Quantum Max Cut on a graph with 9 vertices and 11 edges

On 9 qubits, hᵢⱼ = (1 − SWAPᵢⱼ)/2 projects on a singlet. Bound the top eigenvalue λ of Σ hᵢⱼ over the 11 edges 1–2, 1–8, 2–3, 3–4, 3–5, 4–5, 5–6, 6–7, 7–8, 7–9, 8–9.

Bounds are rounded outwards (lower ones down, upper ones up). Percentages come from the printed bounds, and the share of λ that the matching achieves is rounded down.

Any state's score bounds λ from below. A maximum cut, {1,3,5,7,9} | {2,4,6,8}, misses 3–5, 7–9, and scores 9/2 as a product state. Singlets on the matching 1–8, 3–4, 5–6, 7–9 leave 1/4 on the other edges, and score 4 + 7/4 = 5.75.

From above, a star of d edges has Σh ≤ (d+1)/2, so the positive parts of 2⟨h⟩ − 1 form a fractional matching. Its dual, yᵢ + yⱼ ≥ 1 with y = 1/2 on every vertex, gives λ ≤ (11 + 4.5)/2 = 7.75.

Squares of Hermitian operators are nonnegative, and expand by h² = h and {hᵢⱼ, hᵢₖ} = (hᵢⱼ + hᵢₖ − hⱼₖ)/2. Images are under (1 2)(3 8)(4 9)(5 7).
  (6 − 2h₁₂ − 5h₁₈)² = 36 − 15h₁₂ − 30h₁₈ − 5h₂₈, weight 1, 2 images
  (3 − 2(h₅₆ + h₆₇))² = 9 − 6(h₅₆ + h₆₇) − 2h₅₇, weight 5
  (3 − 2(h₃₄ + h₃₅ + h₄₅))² = 9 − 6(h₃₄ + h₃₅ + h₄₅), weight 5, 2 images
The weighted sum is ≥ 0, with constant 2×36 + 5×9 + 2×5×9 = 207. Dropping non-edges, each coefficient of −h should reach 30:
  1–2: 2×15 = 30
  1–8, 2–3: 30
  3–4, 8–9: 5×6 = 30
  3–5, 7–8: 5×6 = 30
  4–5, 7–9: 5×6 = 30
  5–6, 6–7: 5×6 = 30
So λ ≤ 207/30 = 6.9.

Diagonalization certifies 6.45476 ≤ λ ≤ 6.45477. Measured from the lower end, the stars are 20% off and these squares 6.9%. At level k of a hierarchy, a semidefinite program finds the best sum of squares of degree-k polynomials in Paulis or swaps:
  Pauli level 1 (20 moments): λ ≤ 8.6976, 35% off
  swap level 1 (218 moments): λ ≤ 6.6206, 2.6% off
  Pauli level 2 (218 moments): λ ≤ 6.5240, 1.1% off
  swap level 1 plus products of two edges (502 moments, 0.3 s): λ ≤ 6.45489, 0.0020% off

Uncertified ⟨h⟩ at swap level 1 (in brackets, the top eigenstate), for one edge of each symmetry class: 0.59 (0.56) on 1–2, 0.83 (0.85) on 1–8, 0.50 (0.41) on 3–4, 0.31 (0.31) on 3–5, 0.67 (0.69) on 4–5, 0.72 (0.69) on 5–6. The relaxation puts 12.030 on the 36 pairs within {1…9}, where a total spin ≥ 1/2 allows (9 − 1)(9 + 3)/8 = 12. That constraint alone gains almost nothing.

Total spin 9/2 scores 0. For each lower total spin S, the top eigenvalue, and its bound from swap level 1 with ⟨hS²⟩ = S(S+1)⟨h⟩ imposed:
  S = 7/2, irrep [8,1], dimension 9 − 1 = 8: x/2 ≈ 2.288, where x⁴ − 11x³ + 41x² − 59x + 27 = 0; bound 2.384
  S = 5/2, irrep [7,2], dimension 36 − 9 = 27: 4.386; bound 4.566
  S = 3/2, irrep [6,3], dimension 84 − 36 = 48: 5.762; bound 6.015
  S = 1/2, irrep [5,4], dimension 126 − 84 = 42: 6.455; bound 6.614
Only S = 1/2 has a bound reaching λ.

By the printed squares alone, the matching achieves 5.75/6.9 ≥ 83.3% of λ.